A moment bootstrap for the Hubbard model on the dimerized chain at n = 1/2

Spin-½ electrons move on an infinite one-dimensional lattice with sites A and B in each cell. Each cell's bonds, with the far end's cell offset in brackets, are of two types:
  α (strong): A–B, with t = 1
  β (weak): B–A(1), with t = 0.7
Each site has two bonds.

  H = −Σ_bonds t T_ij + Σ_sites U d_i,

with T_ij = Σ_σ (c†_iσ c_jσ + h.c.), n_i = n_i↑ + n_i↓ and d_i = n_i↑ n_i↓. Here U = 10. There are n = 1/2 electrons per site, or 1 per cell, and e is the ground-state energy per site. Which families of operators raise the lower bound on e most?

Bounds on e are rounded outwards (lower ones down, upper ones up), and a tiny safety margin can shift even round values. Gaps and percentages come from the rounded bounds.

For any operators O_a, the matrix ⟨O_a† O_b⟩ is positive semidefinite. The expectation values (moments) of a ground state averaged over the symmetries of H obey this. So the least energy of all symmetric moments that do, and that have the given density, is a lower bound, which a sum of squares certifies. Sites are named by position, so B1 is site B of cell 1. The equation of motion
  [c↑(A1), H] = −0.7 c↑(B0) + 10 n↓(A1) c↑(A1) − c↑(B1)
suggests which O to try.

Positive density matrices on single bonds, kept throughout, give e ≥ −0.8501. At that optimum the amplitudes g = ⟨c†_i↑ c_j↑⟩ around a site have Σg² = 2 × 0.250² ≈ 0.125, within Pauli's limit ⟨n↑⟩(1 − ⟨n↑⟩) = 0.250 × 0.750 ≈ 0.188. Operators are taken from windows: those of radius 0 to 4, counted in bonds, around the sites B0 A1 hold 2, 4, 6, 8 and 10 sites. Taking as O every c_i and c†_i in the largest window gives −0.7779. That optimum has Σg² = 0.236² + 0.218² ≈ 0.103. The site is empty, spin up, spin down or doubly occupied with probabilities 0.500, 0.250, 0.250 and 0, for which Cauchy–Schwarz allows 0.250(√0.500 + √0)² ≈ 0.125. Adding b_iσ = (2n_i,−σ − 1)c_iσ gives −0.7209. With windows of radius 0, 1, 2, 3 and 4 this bound is −0.8501, −0.7531, −0.7400, −0.7239 and −0.7209.

Upper bounds come from trial states. Uncorrelated sites, filled at random so as to minimize just the on-site terms, have energy 0. A Hartree–Fock state (local spins up to 0.25, a net spin of 0.25 per site) gives e ≤ −0.5634. Matrix-product states of bond dimension 16 and 40 give e ≤ −0.5991 and −0.5996. A gap is the distance from a lower bound to −0.5996, relative to the energy 0.5996 gained over the uncorrelated sites.

Each round now tries every remaining family and keeps the best. One-site operators fill the window of radius 3, and the others that of radius 2, which has 5 bonds. Here a pair i, j is a bond; a triple i, j, k is any three connected sites; l is two bonds from i; ñ_i = n_i − 1; S is the spin. Adjoints and all spin components are included. The 3-site ρ is the density matrix of the sites A0 B0 A1. A ground state also has ⟨[H, O]⟩ = 0, which is tried for number-conserving O of low degree whose equation needs no new moments. Each entry is the rise of the rounded lower bound, in percent of the distance 0.1213 from −0.7209 to the upper bound, and 0 stands for anything under 0.05.
family | new moments at first | round 1 | round 2 | round 3 | round 4 | round 5 | round 6
{n_i, n_i², S_i, c†_i c_j} | 81 | 43.0 | 0.9 | 0.7 | 0 | 0.1 | 0.2
{c_i c_i, c_i c_j} | 27 | 11.5 | 0 | 0.1 | 0.1 | 0 | 0
ñ_i c_j | 61 | 43.0 | 2.6 | 5.9 | kept | kept | kept
S_i c_j | 74 | 63.4 | kept | kept | kept | kept | kept
c†_i c_j c_j | 60 | 0.5 | 2.3 | 3.3 | 1.2 | 1.3 | kept
S_i S_j | 14 | 0 | 0 | 0 | 0 | 0 | 0
c†_i c_j c_k | 208 | 33.2 | 10.0 | kept | kept | kept | kept
ñ_i c_l | 56 | 1.8 | 0.2 | 3.5 | 1.7 | kept | kept
S_i c_l | 65 | 8.0 | 3.7 | 3.1 | 0.7 | 0.9 | 0.7
3-site ρ | 74 | 60.9 | 5.7 | 4.1 | 0.8 | 0.3 | 0.2
⟨[H, O]⟩ = 0 | 0 | 0 | 0.1 | 1.1 | 0.2 | 0.3 | 0.2
Once c†_i c_j c_k is in, the gain from ñ_i c_l grows from 0.2% to 3.5%. Once c†_i c_j c_k is in, the gain from ñ_i c_j grows from 2.6% to 5.9%. Most of what 3-site ρ offered in round 1 is also supplied by S_i c_j. Most of what {n_i, n_i², S_i, c†_i c_j} offered in round 1 is also supplied by S_i c_j.

In the ladder each row adds to those above it. The last columns are some uncertified means at one optimum. Sums and limits use their unrounded values.
added | moments | largest matrix | seconds for this solve alone | lower bound | gap | d_i | T_ij on α | T_ij on β | S_i·S_j on α | S_i·S_j on β | Σg² | its Cauchy–Schwarz limit
bonds only | 18 | 4 | <0.1 | −0.8501 | 42% | 0.000 | 1.000 | 1.000 | 0.000 | 0.000 | 0.125 | 0.125
c_i | 29 | 10 | <0.1 | −0.7779 | 30% | 0.000 | 0.944 | 0.874 | −0.005 | −0.011 | 0.103 | 0.125
b_i | 55 | 20 | <0.1 | −0.7209 | 20% | 0.0003 | 0.903 | 0.778 | −0.038 | −0.087 | 0.089 | 0.131
S_i c_j | 129 | 30 | <0.1 | −0.6440 | 7.4% | 0.002 | 0.851 | 0.684 | −0.037 | −0.058 | 0.075 | 0.141
c†_i c_j c_k | 409 | 54 | 0.4 | −0.6319 | 5.4% | 0.003 | 0.840 | 0.678 | −0.046 | −0.067 | 0.073 | 0.143
ñ_i c_j | 518 | 64 | 0.6 | −0.6247 | 4.2% | 0.003 | 0.846 | 0.659 | −0.047 | −0.082 | 0.072 | 0.144
ñ_i c_l | 633 | 72 | 0.8 | −0.6226 | 3.8% | 0.003 | 0.850 | 0.651 | −0.047 | −0.086 | 0.072 | 0.144
c†_i c_j c_j | 774 | 82 | 0.7 | −0.6210 | 3.6% | 0.003 | 0.852 | 0.645 | −0.050 | −0.087 | 0.071 | 0.144
S_i c_l | 905 | 90 | 2 | −0.6202 | 3.4% | 0.003 | 0.851 | 0.643 | −0.049 | −0.085 | 0.071 | 0.144
all the others at once | 1022 | 90 | 2 | −0.6198 | 3.4% | 0.003 | 0.857 | 0.641 | −0.051 | −0.086 | 0.072 | 0.145

From the bound −0.6202 after round 6, leaving out c†_i c_j c_k costs 0.0058; c_i costs 0.0057; b_i costs 0.0040; ñ_i c_j costs 0.0040; S_i c_j costs 0.0031; ñ_i c_l costs 0.0024; c†_i c_j c_j costs 0.0013; S_i c_l costs 0.0008.

The gap 0.0202 of the best bound splits among the terms of H by the difference of their uncertified means:
term | coefficient per site | mean in the bound | in the best trial state | part of the gap
d_i | 10 | 0.00332 | 0.00329 | −0.0003
T_ij on α bonds | −0.5 | 0.8569 | 0.8770 | −0.010
T_ij on β bonds | −0.35 | 0.6414 | 0.5547 | 0.030

Result: −0.6198 ≤ e ≤ −0.5996, a gap of 3.4%. The best mean-field energy found, −0.5634, is too high by 0.0362 to 0.0564.